The magnetization curve of a spin-½ Heisenberg strip with four sites, two squares, one octagon and one pendant spin per cell

Each cell n ∈ ℤ has spins aₙ, bₙ, cₙ and dₙ of length ½ (ħ = 1), and

H = H₀ − h Sᶻ_total, with H₀ = Σₙ [aₙ·bₙ + 0.5 (aₙ·aₙ₊₁ + cₙ·dₙ + cₙ·cₙ₊₁) + bₙ·cₙ + bₙ·bₙ₊₁].

Bound M, the ground state's Sᶻ per cell, for h ≥ 0.

Bounds on energies, M and h are rounded outwards (lower ones down, upper ones up). Widths come from the printed bounds.

Let e(h) be the ground-state energy per cell. At h = 2.1, the translates of

K = 0.5 a₁·b₁ + 0.5 a₂·b₂ + 0.5 a₁·a₂ + 0.44 b₁·c₁ + 0.56 b₂·c₂ + b₁·b₂ + 0.5 c₁·d₁ + 0.5 c₁·c₂ − 1.06 aᶻ₁ − 1.04 aᶻ₂ − 1.02 bᶻ₁ − 1.08 bᶻ₂ − 1.08 cᶻ₁ − 1.02 cᶻ₂ − 2.1 dᶻ₁

add up to H. The lowest sectors of K begin at −2.898 for total Sᶻ = ½ (35 states), −3.434 for 3/2 (21), −3.6763 for 5/2 (7) and −3.075 for 7/2 (1). So e(2.1) ≥ −3.677.

Below, L ≤ e comes in the same way from clusters of up to ten spins, with the best added operator that cancels between translates. These are separate certificates, which are not printed, and L(2.1) = −3.504 improves on the bound from K. A matrix-product state with ⟨H₀⟩ ≤ ε and magnetization m (both rounded safely) gives e ≤ U = ε − hm, rounded up. Reversing all spins shows that M ≥ 0 for h > 0. A ground state at h is a trial state at h′, so (h′ − h)M ≤ U(h) − L(h′), and the best h′ on each side gives the last column. A cluster certificate proves M = 2 for h > 3.302.

h | ε | m | U | L | proved M
0 | −1.5923 | 0 | −1.5923 | −1.715 | within ±0.55
0.3 | −1.5241 | 0.4231 | −1.651 | −1.769 | 0 to 0.76
0.6 | −1.429 | 0.6422 | −1.8143 | −1.919 | 0.16 to 0.94
0.9 | −1.2829 | 0.8365 | −2.0357 | −2.107 | 0.44 to 1.10
1.2 | −1.1166 | 1 | −2.3166 | −2.374 | 0.69 to 1.26
1.5 | −0.8602 | 1.1887 | −2.6432 | −2.693 | 0.89 to 1.44
1.8 | −0.5737 | 1.3629 | −3.0269 | −3.078 | 1.11 to 1.60
2.1 | −0.3192 | 1.494 | −3.4566 | −3.504 | 1.27 to 1.69
2.4 | −0.1087 | 1.5878 | −3.9194 | −3.984 | 1.40 to 1.73
2.7 | 0.102 | 1.6705 | −4.4083 | −4.481 | 1.50 to 1.78
3 | 0.3717 | 1.7649 | −4.923 | −4.979 | 1.57 to 1.85
3.3 | 1.05108 | 1.9776 | −5.475 | −5.47568 | 1.65 to 2
3.6 | 1.125 | 2 | −6.075 | −6.075 | 2

The trial magnetization rises at every step of this grid until it saturates.

At h = 1.8, the rows 1.5 and 2.1 give (−2.693 + 3.0269)/0.3 ≤ M ≤ (−3.0269 + 3.504)/0.3. That interval depends on the cluster (a run of sites in the order a₁, b₁, c₁, d₁, a₂, …) as follows.

best of up to three clusters of each length, by the sum of both L | L(1.5) | L(2.1) | M(1.8) | width, as a part of saturation | time
a₁…c₂ | −2.828 | −3.677 | 0.66 to 2 | 67% | 0.1 s
a₁…d₂ | −2.828 | −3.676 | 0.66 to 2 | 67% | 0.2 s
b₁…b₃ | −2.736 | −3.523 | 0.96 to 1.66 | 35% | 2 s
first table (up to 10 spins) | −2.693 | −3.504 | 1.11 to 1.60 | 25% | 7 s

The rounded table can't prove an exactly flat plateau, but it limits how wide one can be. A state of magnetization M has ⟨H₀⟩ ≥ L + hM for every row of the first table. To be a ground state it must lie at or below every trial energy, which is possible only between the fields listed here for chosen values of M.

M | ⟨H₀⟩ ≥ | lowest h | highest h
0 | −1.715 | 0 | (−1.429 + 1.715)/0.6422 ≤ 0.45
1 | −1.174 | (−1.174 + 1.429)/(1 − 0.6422) ≥ 0.71 | (−0.5737 + 1.174)/(1.3629 − 1) ≤ 1.66